The first gap of a non-separable two-dimensional optical lattice, without searching the zone

An atom in the infinite continuum has H = −(∂x² + ∂y²) + V, of period 2π in each coordinate, with

V = −2 C₁ − 2 C₂ + C₃ + C₄
C₁ = cos x
C₂ = cos y
C₃ = cos 2x
C₄ = cos x cos y

All quantities are dimensionless, and Eₙ(k) is the nth Bloch level. Bound Δ = min E₂(k) − max E₁(k).

Bounds are rounded outwards (lower ones down, upper ones up). Percentages and bounds on Δ come from the printed numbers.

First compare with separable potentials. For factors in [−1, 1], a product falls short of 1 by at most the sum of their shortfalls, and is at most the mean of their squares. Both bounds are exact at the origin:

−1 + cos x + cos y ≤ C₄ ≤ 1/2 + (1/4) cos 2x + (1/4) cos 2y
V ≥ V₋ = −1 − cos x + cos 2x − cos y
V ≤ V₊ = 0.5 − 2 cos x + 1.25 cos 2x − 2 cos y + 0.25 cos 2y

Their bands are sums of one-dimensional bands, whose edges are periodic or antiperiodic levels. Leaving out the constants:

axis | V₋: band 1 starts above | V₋: band 2 starts above | V₊: band 1 ends below
x | −0.341 | 0.236 | −0.834
y | −0.379 | 0.594 | −0.989

So E₁ ≤ 0.5 − 0.834 − 0.989 = −1.323 and, exciting along x, E₂ ≥ −1 + 0.236 − 0.379 = −1.143. That proves Δ ≥ 0.18.

Next put walls at x, y = ±π. Every Bloch state is allowed by free (Neumann) walls, and every state within hard (Dirichlet) walls obeys any Bloch condition. So at all k, E₂ is at least the second free level N₂, and E₁ at most the first hard level D₁. The box's states separate by parity. Term by term V ≥ −(2×1 + 2×1 + 1×1 + 1×1) = −6, and subdividing the cell proves V ≥ v = −3.13.

The factor cosⁿ(x/2) vanishes on the walls, and has ⟨−∂x²⟩ = n²/(8n − 4) and ⟨cos hx⟩ = n!²/[(n − h)!(n + h)!]. The product with n = 1 and 3 has kinetic energy 1/4 + 9/20, and ⟨C₁⟩ = 1/2, ⟨C₂⟩ = 3/4, ⟨C₃⟩ = 0 and ⟨C₄⟩ = 3/8. So D₁ ≤ −1.425, which with the bound from V₋ gives Δ ≥ 0.282.

N₂ is the least of the second all-even free level and the other parities' lowest ones.

In large bases of sines and cosines, Ritz's method and a Schur complement, with V ≥ −3.13 on the omitted functions, give:

walls | first function | its energy | lowest level | second level
free | 1 | 0 | [−1.541, −1.540] | [0.412, 0.413]
free | sin(y/2) | 1.25 | [−0.244, −0.243] | –
free | sin(x/2) | 1.25 | [−0.83993, −0.83992] | –
free | sin(x/2) sin(y/2) | 2.75 | [0.746, 0.747] | –
hard | cos(x/2) cos(y/2) | −1.25 | [−1.49157, −1.49156] | –

So N₂ ≥ −0.83993, from the sin(x/2) level, D₁ ≤ −1.49156, and Δ ≥ 0.65163. Conversely, E₂ ≤ −0.83992 at k = (1/2, 0) and E₁ ≥ −1.49157 at (1/2, 1/2), so Δ ≤ 0.65165. Reflected in the walls, a box's states are Bloch states, and here the walls lose nothing within the precision. Smaller bases, with at least one function for each level, fall short of that upper bound on Δ as follows.

kinetic energy up to | free functions | N₂ ≥ | D₁ ≤ | Δ ≥ | relative shortfall | time
1 | 6 | −2.93 | −1.24 | −1.69 | 359% | 7 ms
2.5 | 13 | −1.61 | −1.45 | −0.16 | 125% | 17 ms
5 | 22 | −0.855 | −1.453 | 0.598 | 8.2% | 8 ms
10 | 39 | −0.8413 | −1.4910 | 0.6497 | 0.30% | 9 ms
20 | 71 | −0.83993 | −1.49150 | 0.65157 | 0.012% | 11 ms

Moving one pair of walls to 0 and 2π gives N₂ ≥ −1.506 and D₁ ≤ −0.833 for x; N₂ ≥ −1.527 and D₁ ≤ −0.229 for y. Each of these fails to separate the bands.